Handy–Bessis bounds for the potential −1/r − 2r + r² (five dimensions, ℓ = 0)

A particle in five dimensions has H = ½p² + V(r), with V = −1/r − 2r + r² and ħ = m = 1. Its angular momentum is ℓ = 0. Bound the lowest level of this sector, E₀.

Bounds, including derived ones, are rounded outwards (lower ones down, upper ones up). Widths come from the printed numbers.

The reduced radial function u obeys −0.5u″ + Uu = Eu, with U = r⁻² − r⁻¹ − 2r + r², and vanishes at the origin like r². The lowest state has no node, so μₜ = ∫rᵗ Gu dr, with G = r², are the moments of a positive measure. For a test function Gh, (H − E)Gh = GR with
  R = −0.5h″ − 2r⁻¹h′ + (r² − 2r − r⁻¹ − E)h.
At E = E₀, ∫GRu dr = 0. Taking h = rᵗ gives
  μₜ₊₂ − 2μₜ₊₁ − Eμₜ − μₜ₋₁ − 0.5t(t + 3)μₜ₋₂ = 0
With μ₀ = 1, in terms of E, μ₁ and μ₋₁,
  μ₂ = E + 2μ₁ + μ₋₁
  μ₃ = 1 + 2E + 4μ₁ + Eμ₁ + 4μ₋₁
  μ₄ = 7 + 4E + E² + 9μ₁ + 4Eμ₁ + 8μ₋₁ + Eμ₋₁
  μ₅ = 14 + 10E + 4E² + 29μ₁ + 12Eμ₁ + E²μ₁ + 17μ₋₁ + 6Eμ₋₁

Their Hankel matrix must be positive, also when weighted by r⁻¹. For instance,
  μ₂ − μ₁² = E + 2μ₁ + μ₋₁ − μ₁² ≥ 0
  μ₁μ₃ − μ₂² = −E² + μ₁ − 2Eμ₁ − 2Eμ₋₁ + Eμ₁² − μ₋₁² ≥ 0
Where that fails, some h has R > 0, which the integral above forbids at E₀. At E = −0.5,
  h = r² − 6r + 9.5
  h′ = 2r − 6
  h″ = 2
  R = r⁴ − 8r³ + 22r² − 23r + 5.75 + 2.5r⁻¹
R is positive for r > 0, with minimum 0.15 at r ≈ 1.14. As h > 0 too, the local energy E + R/h exceeds E, and E₀ > −0.5 (Barta).
At E = 0.5,
  h = r⁴ − 7.5r³ + 12r² + 24r − 57.3
  h′ = 4r³ − 22.5r² + 24r + 24
  h″ = 12r² − 45r + 24
  R = r⁶ − 9.5r⁵ + 26.5r⁴ + 2.75r³ − 117.8r² + 158.1r − 55.35 + 9.3r⁻¹
R is positive for r > 0, with minimum 0.20 at r ≈ 2.08. Here h changes sign at r ≈ 2.58. Kept only where h < 0, so that hR < 0, the test function is a trial state of energy below E, so E₀ < 0.5.
The table has the best bounds found as more moments are used, each with an exactly checked h. Diagonalization guides the search for E. The interval's width is relative to the first excitation energy in this sector, E₁ − E₀ ≈ 2.14.

moments up to | matrix size | E₀ | width | seconds
r² | 2 | none | — | 0.01
r⁴ | 3 | ≥ −0.36 | — | 0.02
r⁶ | 4 | [−0.24, 0.38] | 0.29 | 0.03
r⁸ | 5 | [−0.11, 0.04] | 0.070 | 0.03
r¹⁰ | 6 | [−0.021, 0.009] | 0.014 | 0.04
r¹² | 7 | [−0.021, −0.0133] | 0.0036 | 0.04
r¹⁴ | 8 | [−0.0155, −0.0139] | 7.5×10⁻⁴ | 0.05
r¹⁶ | 9 | [−0.01492, −0.01469] | 1.1×10⁻⁴ | 0.07
r²⁰ | 11 | [−0.0148258, −0.014816] | 4.6×10⁻⁶ | 0.1
r²⁴ | 13 | [−0.01482404, −0.01482383] | 9.8×10⁻⁸ | 0.2

With moments up to r⁸: without the matrix weighted by r⁻¹, only E₀ ≥ −0.11 is found. Any positive factor may multiply both the measure and the test function, which changes the recursion. With moments up to r⁸, and factors scaled to the diagonalized state's size:

factor | E₀ | width
exp(−0.7r) | [−0.030, 0.06] | 0.042
exp(−2r) | [−0.041, 0.008] | 0.023
exp(−4r) | [−0.09, 0.009] | 0.046
exp(−0.2r²) | [−0.0171, 0.006] | 0.011
exp(−0.5r²) | [−0.0166, −0.0134] | 0.0015
exp(−1.3r²) | ≤ 0.11 | —

With the factor exp(−0.5r²),
  R = −0.5h″ + (r − 2r⁻¹)h′ + (0.5r² − 2r + 2.5 − r⁻¹ − E)h
  0.5μₜ₊₂ − 2μₜ₊₁ + [0.5(2t + 5) − E]μₜ − μₜ₋₁ − 0.5t(t + 3)μₜ₋₂ = 0
At E = −0.035,
  h = r⁴ − 8r³ + 21.5r² − 25.4r + 50
  h′ = 4r³ − 24r² + 43r − 25.4
  h″ = 12r² − 48r + 43
  R = 0.5r⁶ − 6r⁵ + 33.285r⁴ − 100.98r³ + 167.3025r² − 139.289r + 44.65 + 0.8r⁻¹
R is positive for r > 0, with minimum 0.14 at r ≈ 1.12. Also h > 0, so E₀ > −0.035.
At E = 0.01,
  h = r⁴ + 300r³ − 1000r² + 1200r − 8000
  h′ = 4r³ + 900r² − 2000r + 1200
  h″ = 12r² + 1800r − 2000
  R = 0.5r⁶ + 148r⁵ − 1093.51r⁴ + 4246r³ − 11204r² + 18488r − 16120 + 5600r⁻¹
R is positive for r > 0, with minimum 37 at r ≈ 1.17. Here h changes sign at r ≈ 3.97, so E₀ < 0.01.

moments up to | E₀ with this factor | width | seconds
r² | none | — | 0.02
r⁴ | [−0.31, 0.06] | 0.17 | 0.03
r⁶ | [−0.030, 0.001] | 0.014 | 0.04
r⁸ | [−0.0166, −0.0134] | 0.0015 | 0.05
r¹⁰ | [−0.01498, −0.01463] | 1.6×10⁻⁴ | 0.06
r¹² | [−0.014841, −0.014801] | 1.9×10⁻⁵ | 0.07
r¹⁴ | [−0.0148256, −0.0148212] | 2.1×10⁻⁶ | 0.08
r¹⁶ | [−0.01482409, −0.01482362] | 2.2×10⁻⁷ | 0.09

Together, these bounds put E₀ in [−0.01482404, −0.01482383]. E₀ is concave in the coefficient of r⁻¹ in V, with slope ⟨r⁻¹⟩. The same method gives E₀ ≥ −0.1700396 at −1.2 and E₀ ≥ 0.1374797 at −0.8. The chords to E₀ ≤ −0.01482383 at −1 put ⟨r⁻¹⟩ in [0.761, 0.777], and diagonalization gives 0.769.

Perturbation theory about the Coulomb potential −4/r, whose lowest state is r² exp(−2r), multiplies that state by 1 + h₁ + h₂ + …, with
  h₁ = (36r + 3r² − 4r³)/24
  h₂ = (5940r² + 600r³ − 1305r⁴ − 48r⁵ + 80r⁶)/5760
Its partial sums, of the terms as rounded, compare with the best bounds on E₀ as follows.

order | energy term | sum | (sum − nearer bound)/(E₁ − E₀)
0 and 1 | 0.375 | 0.375 | 0.18
2 | −21/32 ≈ −0.656 | −0.281 | −0.12
3 | 1185/2048 ≈ 0.579 | 0.298 | 0.15
4 | ≈ −2.112 | −1.814 | −0.84
5 | ≈ 21.112 | 19.298 | 9.0
6 | ≈ −281.585 | −262.287 | −120

Let E* be the lowest level for ℓ = 1. With test functions r³ exp(−0.5r²) h,
  R = −0.5h″ + (r − 3r⁻¹)h′ + (0.5r² − 2r + 3.5 − r⁻¹ − E)h
  0.5μₜ₊₂ − 2μₜ₊₁ + [0.5(2t + 7) − E]μₜ − μₜ₋₁ − 0.5t(t + 5)μₜ₋₂ = 0
  μ₂ = −7 + 2E + 4μ₁ + 2μ₋₁
  μ₃ = −26 + 8E + 7μ₁ + 2Eμ₁ + 14μ₋₁
  μ₄ = −13 − 4E + 4E² − 14μ₁ + 16Eμ₁ + 34μ₋₁ + 4Eμ₋₁
At E = 1.022,
  h = r⁴ − 8.6r³ + 22.5r² − 26r + 77
  h′ = 4r³ − 25.8r² + 45r − 26
  h″ = 12r² − 51.6r + 45
  R = 0.5r⁶ − 6.3r⁵ + 34.928r⁴ − 106.1108r³ + 181.855r² − 163.728r + 59.306 + r⁻¹
R is positive for r > 0, with minimum 0.085 at r ≈ 2.27. Also h > 0, so E* > 1.022.
At E = 1.07,
  h = r² − 3r − 8
  h′ = 2r − 3
  h″ = 2
  R = 0.5r⁴ − 3.5r³ + 6.43r² + 4.71r − 23.44 + 17r⁻¹
R is positive for r > 0, with minimum 0.12 at r ≈ 1.62. Here h changes sign at r ≈ 4.70, so E* < 1.07.
Moments up to r¹⁶ put E* in [1.02891733, 1.02891742], and E* − E₀ in [1.04374116, 1.04374146].